The spatial extent of BeCl from energy bounds alone

BeCl has a bond of 1.82 Å, with z pointing from Be to Cl. Ĥ is the Coulomb Hamiltonian of 9 electrons (12 more are frozen) in 8 orbitals: 5σ² 6σ² 2π⁴ 7σ¹ of Hartree–Fock (ROHF) in cc-pVTZ, and the 3 virtual combinations closest to the ANO-RCC-MB space. Its rounded integrals define a finite-basis problem, not the continuum one. Energies are in mEh, with totals counted from E(ROHF) = −474.192 Eh. The spin-averaged Fock levels are 5σ −1081 (84% on Cl), 6σ −544 (89% on Cl), 2π −471 (93% on Cl), 7σ −135 (99% on Be), 3π 126 (93% on Be) and 8σ 358 (74% on Be). Percentages are uncertified weights of orbitals on atoms and, below, of vectors in excitations i → a of the ROHF determinant (only the largest are listed).

ψ is the lowest of 616 ²A₁ states (in C₂v), and A is the spatial extent, Σr² over the 9 active electrons, about the centre of nuclear charge (in a₀²). Operators are projected on these states. Enclose ⟨A⟩ in ψ from the concavity of the lowest energy of Ĥ + λA, using a sharp floor under the second level and these trial states, found anew at each λ in fixed orbitals: configuration interaction truncated by excitation rank. Bounds are rounded outwards. Widths are taken from the printed bounds; other table entries, intermediate steps and diagnostics use unrounded values.

As exceptions, the worked example's bounds on ⟨A⟩, its δ, each λ* and ratios quoted in the text come from the printed numbers. The Ritz bound U is rounded up, and Temple's L down.

Shell by shell, ROHF gives 2×3.161 (5σ) + 2×4.680 (6σ) + 4×4.795 (2π) + 23.421 (7σ) ≈ 58.28. A's spectrum lies between A₋ = 42 and A₊ = 143. With ψ as a trial state, the lowest ²A₁ level of Ĥ + λ(A − 58.3) obeys E₀(λ) ≤ E₀(0) + λ(⟨A⟩ − 58.3). So ⟨A⟩ is enclosed by a Ritz bound U ≥ E₀(0) and Temple's L = E − σ²/(β − E) ≤ E₀(±λ), where E and σ are a trial state's mean energy and spread. β is the second level (at λ = 0, 51% 6σ → 7σ) rounded down, and is proved by an untimed Cholesky factorization after lifting the lowest state. λ is in mEh per a₀².

CISD (79 functions) has U = −16.45. At λ = 5, L = −16.387 − 45.383²/(304 + 16.387) ≈ −22.82, so ⟨A⟩ ≥ 58.3 + (−22.82 + 16.45)/5 ≈ 57.0. At λ = −5, L = −22.374 − 37.279²/(208 + 22.374) ≈ −28.41, so ⟨A⟩ ≤ 58.3 + (−16.45 + 28.41)/5 ≈ 60.7.
λ | E | σ | β | L | ⟨A⟩
−20 | −83.90 | 48.7 | −22 | −122.25 | ≤ 63.6
−10 | −34.44 | 35.4 | 140 | −41.63 | ≤ 60.9
−5 | −22.37 | 37.3 | 208 | −28.41 | ≤ 60.7
−2 | −18.12 | 39.4 | 242 | −24.10 | ≤ 62.2
−1 | −17.17 | 40.2 | 252 | −23.18 | ≤ 65.1
0 | −16.45 | 41.0 | 262 | −22.50 | –
1 | −15.97 | 41.9 | 271 | −22.08 | ≥ 52.6
2 | −15.71 | 42.7 | 280 | −21.89 | ≥ 55.5
5 | −16.39 | 45.4 | 304 | −22.82 | ≥ 57.0
10 | −22.75 | 50.0 | 284 | −30.89 | ≥ 56.8
20 | −61.14 | 58.4 | 205 | −73.94 | ≥ 55.4

Summed over excited states, the uncertified curvature −E₀″(0) is χ = 2×1.70²/320 (58% 2π → 3π) + 2×1.28²/397 (62% 2π → 3π) + 2×6.24²/421 (54% 7σ → 8σ) + … ≈ 0.234. If the uncertainty δ = U − L(0) = 6.05 and χ stayed constant, ±λ would give a width of 2δ/λ + χλ, which is least, 3.4, at λ* = √(12.10/0.234) ≈ 7.2. Of the actual 3.7, rounding aside, about 59% comes from the errors of L, 32% from curvature and the rest from the error of U. Upper bounds E cannot replace L: doing so at λ = ±0.2 would claim [58.880, 58.926], and miss the true 58.864.

For each trial space, trying round λ in a range set by λ*, the excitation gap and A's spread, and with the width in units of 0.584, the distance from ROHF's 58.280 to the uncertified true 58.864:
trial | dimension | ms each | δ | λ* | best λ tried | lower | upper | width
ROHF | 1 | <0.1 | 73 | 25 | ±10 | 49 | 76 | 46
CIS | 12 | 0.2 | 73 | 25 | 20, −10 | 53 | 76 | 39
CISD | 79 | 0.4 | 6.0 | 7.2 | ±5 | 57.0 | 60.7 | 6.3
CISDT | 258 | 3 | 0.40 | 1.8 | ±2 | 58.47 | 59.37 | 1.5
CISDTQ | 478 | 12 | 0.087 | 0.86 | ±1 | 58.66 | 59.08 | 0.72
CISDTQ5 | 588 | 18 | 0.0018 | 0.12 | ±0.1 | 58.834 | 58.894 | 0.10

From CISD to CISDTQ5, δ shrinks 3300-fold and the width 62-fold. The ROHF value, 58.2804, is first excluded by CISDT, and CISDTQ5 proves that correlation in this space raises ⟨A⟩ by 0.553 to 0.614 a₀². Of the uncertified shift, 0.584, changes of occupation (chiefly 5σ −0.003, 6σ −0.012, 2π −0.021, 3π +0.025 and 8σ +0.012) supply 0.333. The other 0.251 is off-diagonal, A_pq times the density matrix, with its largest terms from 2π–3π (4×2.10×0.0415 ≈ 0.35) and 7σ–8σ (2×5.00×(−0.0150) ≈ −0.15).

Varying Be–Cl, with new orbitals but λ kept near its best value above, CISDTQ5 gives:
Be–Cl | ROHF value | β − U | δ | λ | lower | upper
1.60 Å | 54.56 | 327 | 0.0011 | ±0.1 | 55.048 | 55.087
1.82 Å | 58.28 | 279 | 0.0018 | ±0.1 | 58.834 | 58.894
2.10 Å | 63.15 | 212 | 0.0015 | ±0.1 | 63.849 | 63.916
2.50 Å | 70.52 | 126 | 0.00038 | ±0.05 | 71.815 | 71.869
2.90 Å | 78.55 | 70 | 3.9×10⁻⁵ | ±0.05 | 81.941 | 82.029

So ⟨A⟩ rises at each step from 1.60 Å to 2.90 Å.